A polyomino of 13 squares in the magnetic field B = 1.5

· · ■ ■ ·
■ ■ ■ ■ ■
■ ■ ■ · ·
■ ■ ■ · ·

These unit squares have the origin at the picture's lower left corner. Bound the lowest eigenvalue λ₁ of the continuum (−i∇ − A)², with curl A = B and hard walls.

Bounds, including that on |A|, are rounded outwards (lower ones down, upper ones up). Percentages come from the printed bounds.

The flux is 1.5×13/2π = 3.10 quanta. Take A = B(0.1x − 0.6y + 0.9, 0.4x − 0.1y − 0.6).

hull corner | A/B | squared
(0, 3) | (−0.9, −0.9) | 1.62
(0, 0) | (0.9, −0.6) | 1.17
(3, 0) | (1.2, 0.6) | 1.8
(5, 2) | (0.2, 1.2) | 1.48
(5, 3) | (−0.4, 1.1) | 1.37
(4, 4) | (−1.1, 0.6) | 1.57
(2, 4) | (−1.3, −0.2) | 1.73

So |A| ≤ 1.35B, and by the triangle inequality no √λₙ moves faster than 1.35 per unit of B. If the bound so carried for level n exceeds Ritz value n − 1, Lehmann–Goerisch restores tight lower bounds below n. Each step thus spends at least one level. At B = 0, where Lehmann–Goerisch starts the chain from Liu's bound on a higher level, 2.1081 ≤ λ₁ ≤ 2.1082. Each row carries one bound to the next field, checks it against the Ritz value below it, and encloses λ₁ there.

at the old B | new B | carried bound | Ritz | λ₁
λ₂₀ ≥ 26.76 | 0.17 | (√26.76 − 0.2295)² ≥ 24.43 | λ₁₉ ≤ 24.21 | 2.112 to 2.113
λ₁₉ ≥ 24.00 | 0.24 | (√24.00 − 0.0945)² ≥ 23.08 | λ₁₈ ≤ 22.88 | 2.116 to 2.117
λ₁₈ ≥ 22.75 | 0.33 | (√22.75 − 0.1215)² ≥ 21.60 | λ₁₇ ≤ 21.47 | 2.124 to 2.125
λ₁₇ ≥ 21.26 | 0.36 | (√21.26 − 0.0405)² ≥ 20.88 | λ₁₆ ≤ 20.79 | 2.127 to 2.128
λ₁₆ ≥ 20.63 | 0.47 | (√20.63 − 0.1485)² ≥ 19.30 | λ₁₅ ≤ 19.20 | 2.140 to 2.142
λ₁₄ ≥ 18.84 | 0.49 | (√18.84 − 0.027)² ≥ 18.60 | λ₁₃ ≤ 18.44 | 2.143 to 2.144
λ₁₃ ≥ 18.30 | 0.67 | (√18.30 − 0.243)² ≥ 16.28 | λ₁₂ ≤ 16.20 | 2.174 to 2.175
λ₁₂ ≥ 16.14 | 0.78 | (√16.14 − 0.1485)² ≥ 14.96 | λ₁₁ ≤ 14.87 | 2.198 to 2.199
λ₁₁ ≥ 14.76 | 0.85 | (√14.76 − 0.0945)² ≥ 14.04 | λ₁₀ ≤ 13.91 | 2.214 to 2.216
λ₁₀ ≥ 13.88 | 1 | (√13.88 − 0.2025)² ≥ 12.41 | λ₉ ≤ 12.26 | 2.255 to 2.256
λ₉ ≥ 12.22 | 1.04 | (√12.22 − 0.054)² ≥ 11.84 | λ₈ ≤ 11.77 | 2.267 to 2.268
λ₈ ≥ 11.72 | 1.11 | (√11.72 − 0.0945)² ≥ 11.08 | λ₇ ≤ 11.01 | 2.289 to 2.290
λ₇ ≥ 10.93 | 1.22 | (√10.93 − 0.1485)² ≥ 9.970 | λ₆ ≤ 9.821 | 2.326 to 2.327
λ₆ ≥ 9.762 | 1.5 | (√9.762 − 0.378)² ≥ 7.542 | λ₅ ≤ 7.342 | 2.43575 to 2.43588

After 14 steps with 1476 quintic functions (5.2 s), 2.43575 ≤ λ₁ ≤ 2.43588, a width of 0.040% of the magnetic shift, which is about 2.43588 − 2.1081 = 0.32778. Also 3.945 ≤ λ₂ ≤ 3.947 and 4.964 ≤ λ₃ ≤ 4.966. The Landau bound λ₁ ≥ B reaches 62% of λ₁, and the diamagnetic bound, which is the field-free 2.1081, reaches 87%. Uncertified, the field-free state has the position covariance C ≈ [0.348, 0.066; 0.066, 0.346], so its shift B² det C/tr C ≈ 0.376 in the best linear gauge is 1.15 times the true one.